The electron repulsion of cyclic Be₃ from density matrices under an energy cap

Be₃ is an equilateral triangle in the yz plane with a vertex on the z axis. It has Be–Be = 2.20 Å. Ĥ is the Coulomb Hamiltonian of 6 electrons (6 more are frozen) in 7 orbitals: 2a₁′² 2e′⁴ of Hartree–Fock (RHF) in cc-pVDZ, and the lowest 4 of the 9 virtual combinations closest to the ANO-RCC-MB space. Its rounded integrals define a finite-basis problem, not the continuum one. Energies are in mEh, with totals counted from E(RHF) = −43.714 Eh. The Fock levels are 2a₁′ −479, 2e′ −254, 1a₂″ 16, 3a₁′ 35 and 3e′ 65. Percentages are uncertified weights of vectors in excitations i → a of the RHF determinant (only the largest are listed).

ψ is the lowest of 152 ¹A₁ states (in C₂v), and A is the electron repulsion, Σ1/r_ij over pairs of the 6 active electrons (in Eh). Operators are projected on these states. Enclose ⟨A⟩ in ψ by semidefinite programs over the 245 elements of the one- and two-electron density matrices, given the electron number N, the spin S and an upper bound U on the energy. Bounds are rounded outwards. Widths are taken from the printed bounds; other table entries, intermediate steps and diagnostics use unrounded values.

On the ¹A₁ states, verified factorizations give A₋ = 3.01 ≤ A ≤ A₊ = 4.47. Every state has ⟨O†O⟩ ≥ 0 for O ~ aa (D), a†a† (Q) and a†a (G), and ⟨O†O + OO†⟩ ≥ 0 for aaa (T1) and a†aa (T2). For O ~ a†a that keep its spin and spatial symmetry, the eigenstate ψ also obeys 7 Brillouin equations ⟨[Ĥ, O]⟩ = 0 (B) and, being the lowest, stability, ⟨[O†, [Ĥ, O]]⟩ ≥ 0 (St). So ⟨A⟩ lies between the extremes of A over all density matrices that pass these tests and have ⟨Ĥ⟩ ≤ U; no gap is needed. With U = −75.78, from full CI, verified dual solutions give these intervals, whose widths are in units of 0.167, the distance from RHF's 3.795 to the uncertified true 3.628:
conditions | largest block | seconds | energy ≥ | ⟨A⟩ | width
D and occupations ≤ 2 | 14 | 0.28 | −857 | [2.18, 4.04] | 11
DQ | 14 | 0.33 | −532 | [2.51, 3.90] | 8.3
DQG | 21 | 0.65 | −96 | [3.40, 3.75] | 2.1
DQG + B | 21 | 0.56 | −96 | [3.45, 3.68] | 1.4
DQG + T1 + T2 | 124 | 9.6 | −77.7 | [3.57, 3.68] | 0.66
DQG + T1 + T2 + B | 124 | 9.2 | −77.7 | [3.592, 3.646] | 0.32

B removes 34% of the DQG width. It cannot raise the energy bound, since the relaxed set is closed under orbital rotations. T1 and T2 take the distance from that bound to U from 20.22 to 1.92, for which a square-root law predicts a width of 0.35×√(1.92/20.22) ≈ 0.11; it is 0.11. Keeping occupations between 0 and 2, DQG + B gives [3.40, 3.71] without D, [3.40, 3.68] without Q and [2.51, 3.77] without G.

On states of this N and S, with the squares O†O sorted by O's spin, the DQG certificates read, with rounded multipliers, A − 3.40 ⪰ 0.00401(U − Ĥ) + squares, whose mean in ψ includes 53% from singlet G, 21% from triplet G and 18% from singlet Q; and 3.75 − A ⪰ 0.00504(U − Ĥ) + squares, whose mean in ψ includes 36% from singlet G, 23% from triplet D and 18% from triplet G. DQG's extreme one-electron density matrices (uncertified) differ most in:
element | at the minimum | in ψ | at the maximum
2e′–3e′ | 0.329 | 0.197 | −0.001
2a₁′–3a₁′ | −0.046 | 0.124 | 0.237
2e′ (one orbital) | 1.563 | 1.761 | 1.835
3a₁′ | 0.355 | 0.202 | 0.164
The minimum has |⟨[Ĥ, O]⟩| = 130 for the rotation of 2a₁′ into 3a₁′, and a violated doublet T2 condition, led by a†(3a₁′) a(3e′) a(2e′). The maximum has |⟨[Ĥ, O]⟩| = 120 for the rotation of 2a₁′ into 3a₁′, and a violated doublet T2 condition, led by a†(2e′) a(3e′) a(2e′).

Looser caps give these intervals, beside the extremes over genuine states under the same cap:
cap U | all ¹A₁ states (uncertified) | DQG | DQG + B | DQG + B + St
none | – | [3.01, 4.51] | [3.10, 4.45] | [3.13, 4.05]
0 (RHF) | [3.35, 4.00] | [3.23, 4.01] | [3.30, 3.82] | [3.30, 3.82]
−63.0 (CISD) | [3.51, 3.77] | [3.36, 3.81] | [3.41, 3.71] | [3.41, 3.71]
−75.78 (full CI) | [3.6239, 3.6316] | [3.40, 3.75] | [3.45, 3.68] | [3.45, 3.68]

Under the RHF cap, DQG + B gives a narrower interval than perfect knowledge of which density matrices belong to states would. With no cap, B and St leave 61% of DQG's interval, and B alone 90%. The RHF value, 3.7949, is first excluded by DQG, and DQG + T1 + T2 + B proves that correlation in this space lowers ⟨A⟩ by 0.148 to 0.203 Eh.